Two strictly correlated electrons in a triple dot

In the continuous plane, the density ρ is a sum of normalized Gaussians ∝ exp(−a|r − R|²) with centres R on the z axis: weight 0.5 with a = 1 at z = 0, weight 1 with a = 0.5 at z = 3 and weight 0.5 with a = 2 at z = 5.5. At distance d the two electrons repel with 1/d. V is the least mean repulsion of any plan, a joint distribution of their positions with density ρ.

Bounds on V are rounded outwards (lower ones down, upper ones up). Percentages come from the printed numbers.

Let s be the distance from the z axis. Each electron has ⟨z⟩ = 2.875, a variance of 4.48 in z, and ⟨s²⟩ = 0.688. The mean d² is at most about 4(4.48 + 0.688), which would need a fixed centre of mass. As 1/d is falling and convex in d², V ≥ 0.219, which misses by 13% of V (in percentages, the best upper bound below stands for V). Independent electrons would repel by 0.643 (uncertified).

Putting them on opposite sides of the axis keeps ρ and maximizes d² = (z − z′)² + (s + s′)², which leaves a transport problem in the half-plane of (z, s). On a mesh, a plan that pairs cells gives an upper bound. A bilinear Kantorovich potential with u(r) + u(r′) ≤ 1/d everywhere gives V ≥ ∫ρu. Both allow for the curvature of 1/d, at most 2/d³, inside the cells, and for the density beyond the mesh.
cells | V ≥ | V ≤ | gap/V | time
18×6 | 0.2344 | 0.2553 | 8.3% | 0.2 s
30×10 | 0.2478 | 0.2528 | 2.0% | 0.5 s
48×16 | 0.25063 | 0.25217 | 0.61% | 3 s
72×24 | 0.25133 | 0.25191 | 0.23% | 26 s
108×36 | 0.251553 | 0.251804 | 0.10% | 300 s

Moving the dots, with their shapes fixed (72×24 cells):
centres | V ≥ | V ≤
0, 0.75, 1.375 | 0.4497 | 0.4515
0, 1.5, 2.75 | 0.3621 | 0.3633
0, 4.5, 8.25 | 0.1919 | 0.1923

The rest is uncertified, from the finest mesh. For an electron at a given z, the table has the density per unit length, the mean number to its left, its partner's mean position and distance, u on and off the axis, and half the Hartree potential on the axis, which an independent partner would give. Only the potentials' slopes are comparable.
z | per length | number to the left | partner's z | distance | u, s = 0 | u, s = 0.6 | ½v_H
−1 | 0.10 | 0.04 | 3.2 | 4.3 | 0.008 | 0.004 | 0.45
−0.5 | 0.22 | 0.12 | 3.5 | 4.2 | 0.036 | 0.032 | 0.58
0 | 0.29 | 0.25 | 4.1 | 4.3 | 0.063 | 0.059 | 0.67
0.5 | 0.24 | 0.39 | 4.8 | 4.5 | 0.086 | 0.083 | 0.67
1 | 0.16 | 0.48 | 5.0 | 4.3 | 0.111 | 0.107 | 0.63
1.5 | 0.16 | 0.56 | 5.1 | 4.0 | 0.139 | 0.135 | 0.64
2 | 0.25 | 0.66 | 5.2 | 3.7 | 0.172 | 0.167 | 0.70
2.5 | 0.35 | 0.81 | 5.3 | 3.5 | 0.210 | 0.202 | 0.78
3 | 0.40 | 1.00 | 1.3 | 4.0 | 0.240 | 0.233 | 0.81
3.5 | 0.35 | 1.19 | 0.4 | 3.9 | 0.213 | 0.207 | 0.79
4 | 0.25 | 1.34 | 0.6 | 4.0 | 0.185 | 0.180 | 0.74
4.5 | 0.18 | 1.44 | 0.7 | 4.3 | 0.159 | 0.155 | 0.73
5 | 0.30 | 1.56 | 0.8 | 4.4 | 0.136 | 0.131 | 0.84
5.5 | 0.42 | 1.74 | 1.8 | 3.9 | 0.111 | 0.103 | 0.90
6 | 0.25 | 1.92 | 2.5 | 3.6 | 0.075 | 0.067 | 0.72

The plan has a correlation coefficient of −0.52 along the axis and −0.88 across it. Its mean d² is 16.26, against the limit of 20.7, and d has mean 4.012 and spread 0.40. With 1.40 electrons below z = 4.25, both lie on one side of it with probability 0.40; the least possible is 0.40, and independence gives 0.58.